The scattering parameter of the tail 1/r⁵ + 1/r⁶ outside a hard core in four dimensions, ℓ = 0, bounded by its Born series

In the continuum in four dimensions, H = −∇² + g v(r) (ħ = 1, mass ½), with v(r) = 1/r⁵ + 1/r⁶ outside a hard core at r = 1, where the wavefunction vanishes. At zero energy and ℓ = 0 the radial function R approaches 1 − a/r². How tightly do N Born terms confine a at g = −9.3 and g = 25, and what changes with v divided by r²?

Bounds are rounded outwards (lower ones down, upper ones up), as is the limit on the eigenvalues x, but coefficients in formulas go to the nearest. Percentages, except shares of μ, come from the printed numbers.

Expand r²R = Σ(−g)ⁿfₙ from the free solution f₀ = r² − 1. Later orders are bounded and solve −fₙ₊₁″ + fₙ₊₁′/r = v fₙ with fₙ₊₁(1) = 0. Then a = 1 + m₀g − m₁g² + m₂g³ − …, with mₙ = fₙ₊₁(∞).

v f₀ = 1/r³ + 1/r⁴ − 1/r⁵ − 1/r⁶
f₁ = 7/20 − 1/(3r) − 1/(8r²) + 1/(15r³) + 1/(24r⁴)
m₀ = 7/20 = 0.35
v f₁ = 7/(20r⁵) + 1/(60r⁶) − 11/(24r⁷) − 7/(120r⁸) + 13/(120r⁹) + 1/(24r¹⁰)
f₂ = 113/9450 − 7/(300r³) − 1/(1440r⁴) + 11/(840r⁵) + 7/(5760r⁶) − 13/(7560r⁷) − 1/(1920r⁸)
m₁ = 113/9450 ≈ 0.01195767
v f₂ = 113/(9450r⁵) + 113/(9450r⁶) − 7/(300r⁸) − 173/(7200r⁹) + 25/(2016r¹⁰) + 577/(40320r¹¹) − 61/(120960r¹²) − 271/(120960r¹³) − 1/(1920r¹⁴)
f₃ = 41543/58968000 − 113/(141750r³) − 113/(226800r⁴) + 7/(14400r⁶) + 173/(453600r⁷) − 5/(32256r⁸) − 577/(3991680r⁹) + 61/(14515200r¹⁰) + 271/(17297280r¹¹) + 1/(322560r¹²)
m₂ = 41543/58968000 ≈ 0.0007045007
m₃ ≈ 0.00004431570, m₄ ≈ 2.825864×10⁻⁶, m₅ ≈ 1.807842×10⁻⁷, m₆ ≈ 1.157515×10⁻⁸

These are moments of a positive measure μ on the eigenvalues x of the Birman–Schwinger kernel K = √v (−∇²)⁻¹ √v, and a − 1 = ∫ g dμ/(1 + gx). Here Tr K = 13/120 ≈ 0.10833 and Tr K² = 677/151200 ≈ 0.0044775, which exceeds each x², so 0 < x < 1/14.9. For g > −14.9, Jensen's inequality for dμ shows that 1 + (7g/20)/(1 + 226g/6615) is below a for repulsion and above it for attraction. For x dμ it gives a ≤ 1 + 7g/20 − (113g²/9450)/(1 + 41543g/705120). For (1 − 14.9x)dμ, whose mean is (m₁ − 14.9m₂)/(m₀ − 14.9m₁) ≈ 0.00850029, it gives a ≥ 1 + 0.196750g/(1 + 0.00850029g) + 0.153250g/(1 + 10g/149). With m₀m₂ − m₁² ≈ 0.00010359, m₀m₃ − m₁m₂ ≈ 7.0863×10⁻⁶ and m₁m₃ − m₂² ≈ 3.3591×10⁻⁸, the two-point Gauss rule sharpens the first formula to 1 + (7g/20 + 0.0119850g²)/(1 + 0.0684077g + 0.000324274g²). Decimals are shown rounded, while these formulas, the Born sums and the bounds use unrounded ones. The tables use such rules for N moments, fixing nodes at the ends of the range as needed (Radau, Lobatto), and gaps are relative to a − 1 as found by direct integration.

At g = −9.3 the sector has no bound state, since 9.3 < 14.9:
N | Born sum | lower | upper | gap
1 | −2.255 | −7.67 | −2.25 | 96%
2 | −3.289 | −5.01 | −3.77 | 22%
3 | −3.856 | −4.78 | −4.54 | 4.2%
4 | −4.187 | −4.715 | −4.661 | 0.95%
5 | −4.384 | −4.684 | −4.67262 | 0.20%
6 | −4.501 | −4.67394 | −4.673156 | 0.014%
7 | −4.571 | −4.673211 | −4.67317752 | 0.00059%
Direct integration (uncertified) gives −4.67317807, so the four-term sum misses by 8.6% and the Gauss rule by 0.21%.

At g = 25 the series diverges, its radius being below m₁/m₂ ≈ 16.97:
N | Born sum | lower | upper | gap
1 | 9.750 | 4.26 | 9.75 | 98%
2 | 2.276 | 5.71 | 6.96 | 22%
3 | 13.28 | 6.48 | 6.73 | 4.5%
4 | −4.027 | 6.575 | 6.634 | 1.1%
5 | 23.57 | 6.5865 | 6.5979 | 0.20%
6 | −20.57 | 6.59593 | 6.59706 | 0.020%
7 | 50.08 | 6.595998 | 6.5960933 | 0.0017%
Direct integration (uncertified) gives 6.5960849, so the upper bound has 64% of the slack at N = 4.

With v divided by r²:
v f₀ = 1/r⁵ + 1/r⁶ − 1/r⁷ − 1/r⁸
f₁ = 33/560 − 1/(15r³) − 1/(24r⁴) + 1/(35r⁵) + 1/(48r⁶)
m₀ = 33/560 ≈ 0.05892857
m₁ ≈ 0.001344111, m₂ ≈ 0.00003968760, m₃ ≈ 1.215543×10⁻⁶
Now Tr K = 83/1680 ≈ 0.049405 and Tr K² = 9199/8968960 ≈ 0.0010256, so 0 < x < 1/31. For g > −31, 1 + 0.0216949g/(1 + 0.00659262g) + 0.0372336g/(1 + g/31) ≤ a ≤ 1 + 33g/560 − 0.00134411g²/(1 + 0.0295270g). At g = −9.3 that is 0.29038 ≤ a ≤ 0.29171, around the integrated 0.291035, a gap of 0.19% instead of 4.2%. The Gauss rule 1 + (33g/560 + 0.000680982g²)/(1 + 0.0343652g + 0.000110355g²) gives a ≤ 0.291052. Numerically, the largest x is 1/32.34 instead of 1/15.61, and its share of μ 70% instead of 48%.